Charge transfer with four strictly correlated electrons on 7 sites of a honeycomb lattice

A finite lattice model has four electrons, at most one per site. Along two unit vectors at 60°, the sites are A (1,0), B (1,1), C (2,1), D (0,2), E (2,2), F (3,2), G (0,3):

  A
   B C
  D   E F
   G

The screened pair energy 200 exp(−r/5)/r is rounded to w = 164, 82, 67, 45, 37, 29 at squared distances r² = 1, 3, 4, 7, 9, 12. For 0 ≤ x ≤ 0.9 the mean occupations are ρ = A 0.7, B 1 − x, C 0.7, D 0.7, E 0.4, F 0.1 + x, G 0.4. A plan is a mixture of configurations (lists of occupied sites) with these means, and V(x) is the least mean repulsion of any plan.

The pair energies are
    B   C   D   E   F   G
A 164  82  82  45  29  45
B     164 164  82  45  82
C          82 164  82  67
D              67  37 164
E                 164  82
F                      45

Lower bounds. For a potential u on the sites, let c be the least of repulsion minus summed u over the 35 configurations. Averaging over a plan gives V(x) ≥ c + Σ u_i ρ_i(x), a line of slope u_F − u_B. Each u below is optimal at the stated x, and a configuration that attains c is in brackets.
1. At x = 0, u = (164, 365, 283, 283, 149, 0, 149) has c = 738 − 1095 = −357 (ABCD) and Σuρ = 995.2 − 365x, so V ≥ 638.2 − 365x.
2. At x = 0.9, u = (0, 120, 172, 127, 202, 74, 83) has c = 522 − 501 = 21 (ACDE) and Σuρ = 450.7 − 46x, so V ≥ 471.7 − 46x.
3. Lines 1 and 2 cross at x ≈ 0.52, where u = (30, 210, 143, 171, 128, 0, 82) has c = 500 − 450 = 50 (ABEG) and Σuρ = 534.8 − 210x, so V ≥ 584.8 − 210x.
4. Lines 1 and 3 cross at x ≈ 0.34, where u = (134, 314, 232, 232, 128, 0, 128) has c = 604 − 808 = −204 (ABCG) and Σuρ = 835 − 314x, so V ≥ 631 − 314x.
5. Lines 2 and 3 cross at x ≈ 0.69, where u = (0, 150, 113, 135, 128, 0, 76) has c = 500 − 354 = 146 (ABEG) and Σuρ = 405.2 − 150x, so V ≥ 551.2 − 150x.
6. Lines 1 and 4 cross at x ≈ 0.14, where u = (134, 335, 253, 253, 149, 0, 149) has c = 604 − 871 = −267 (ABCG) and Σuρ = 902.2 − 335x, so V ≥ 635.2 − 335x.
7. Lines 3 and 4 cross at x ≈ 0.44, where u = (76, 256, 189, 217, 128, 0, 128) has c = 500 − 588 = −88 (ABEG) and Σuρ = 695.8 − 256x, so V ≥ 607.8 − 256x.
8. Lines 3 and 5 cross at x = 0.56, where u = (6, 162, 119, 147, 128, 0, 82) has c = 500 − 378 = 122 (ABEG) and Σuρ = 436.4 − 162x, so V ≥ 558.4 − 162x.
9. Lines 2 and 5 cross at x ≈ 0.76, where u = (0, 120, 120, 127, 150, 22, 83) has c = 522 − 397 = 125 (ACDE) and Σuρ = 388.3 − 98x, so V ≥ 513.3 − 98x.
10. Lines 5 and 9 cross at x ≈ 0.73, where u = (0, 135, 120, 127, 135, 7, 83) has c = 522 − 382 = 140 (ACDE) and Σuρ = 395.8 − 128x, so V ≥ 535.8 − 128x.

Upper bounds. At both ends, and wherever the highest line changes, a plan attains it:
x = 0: 0.3 ABCG + 0.3 ABDE + 0.1 ABCD + 0.1 BCDE + 0.1 BCDF + 0.1 BCDG costs 0.3·604 + 0.3·604 + 0.1·738 + 0.1·723 + 0.1·574 + 0.1·723 = 638.2.
Lines 1 and 6, x = 3/30 = 0.1: 0.3 ABCG + 0.3 ABDE + 0.2 BCDF + 0.1 ACDE + 0.1 BCDG costs 0.3·604 + 0.3·604 + 0.2·574 + 0.1·522 + 0.1·723 = 601.7.
Lines 6 and 4, x = 4.2/21 = 0.2: 0.3 BCDF + 0.2 ABCG + 0.2 ABDE + 0.1 ABEG + 0.1 ACDE + 0.1 ACDG costs 0.3·574 + 0.2·604 + 0.2·604 + 0.1·500 + 0.1·522 + 0.1·522 = 568.2.
Lines 4 and 7, x = 23.2/58 = 0.4: 0.3 ABEG + 0.3 BCDF + 0.2 ACDF + 0.1 ACDE + 0.1 ACDG costs 0.3·500 + 0.3·574 + 0.2·394 + 0.1·522 + 0.1·522 = 505.4.
Lines 7 and 3, x = 23/46 = 0.5: 0.4 ACDF + 0.2 ABEG + 0.1 ACDE + 0.1 BCDF + 0.1 BCFG + 0.1 BDEG costs 0.4·394 + 0.2·500 + 0.1·522 + 0.1·574 + 0.1·485 + 0.1·641 = 479.8.
Lines 3 and 8, x = 26.4/48 = 0.55: 0.45 ACDF + 0.15 ABEG + 0.15 BCFG + 0.1 ACDE + 0.1 BDEG + 0.05 BDEF costs 0.45·394 + 0.15·500 + 0.15·485 + 0.1·522 + 0.1·641 + 0.05·559 = 469.3.
Lines 8 and 5, x = 7.2/12 = 0.6: 0.4 ACDF + 0.2 BCFG + 0.1 ABEG + 0.1 ACDE + 0.1 ADEG + 0.1 BDEF costs 0.4·394 + 0.2·485 + 0.1·500 + 0.1·522 + 0.1·485 + 0.1·559 = 461.2.
Lines 5 and 10, x = 15.4/22 = 0.7: 0.5 ACDF + 0.2 BEFG + 0.1 ACDE + 0.1 ADEG + 0.1 BCFG costs 0.5·394 + 0.2·500 + 0.1·522 + 0.1·485 + 0.1·485 = 446.2.
Lines 10 and 9, x = 22.5/30 = 0.75: 0.5 ACDF + 0.25 BEFG + 0.1 ACDE + 0.05 ACFG + 0.05 ADEG + 0.05 CDFG costs 0.5·394 + 0.25·500 + 0.1·522 + 0.05·350 + 0.05·485 + 0.05·477 = 439.8.
Lines 9 and 2, x = 41.6/52 = 0.8: 0.4 ACDF + 0.2 BEFG + 0.1 ACDE + 0.1 ACFG + 0.1 ADEF + 0.1 CDFG costs 0.4·394 + 0.2·500 + 0.1·522 + 0.1·350 + 0.1·424 + 0.1·477 = 434.9.
x = 0.9: 0.3 ACDF + 0.2 ACFG + 0.2 ADEF + 0.1 BEFG + 0.1 CDEF + 0.1 CDFG costs 0.3·394 + 0.2·350 + 0.2·424 + 0.1·500 + 0.1·596 + 0.1·477 = 430.3.
Mixing neighbouring plans attains it in between, so V is exact throughout. Its greatest sag below its end-to-end chord is 42.9, and relative to that the largest gap was 64% with 2 lines, 24% with 3, 18% with 4, 6.0% with 5 or 6, 4.3% with 7 or 8 and 1.5% with 9.

At a kink two potentials are optimal, so their difference stops a combination of counts n from fluctuating:
x | slope | in every optimal plan
0.1 | −365 → −335 | n(EFG) = 1
0.2 | −335 → −314 | n(AF) = 1
0.4 | −314 → −256 | 58n(AB) + 43n(C) + 15n(D) = 116, and also n(ABC) = 2
0.5 | −256 → −210 | n(EF) = 1
0.55 | −210 → −162 | n(EFG) − n(B) = 1
0.6 | −162 → −150 | n(EF) − n(BD) = 0
0.7 | −150 → −128 | 22n(B) + 15n(D) + 7n(A) = 22, and also n(AB) = 1
0.75 | −128 → −98 | n(EF) − n(B) = 1
0.8 | −98 → −46 | n(CEF) = 2
For any bias b between −314 and −256, V(x) − bx is least at x = 0.4.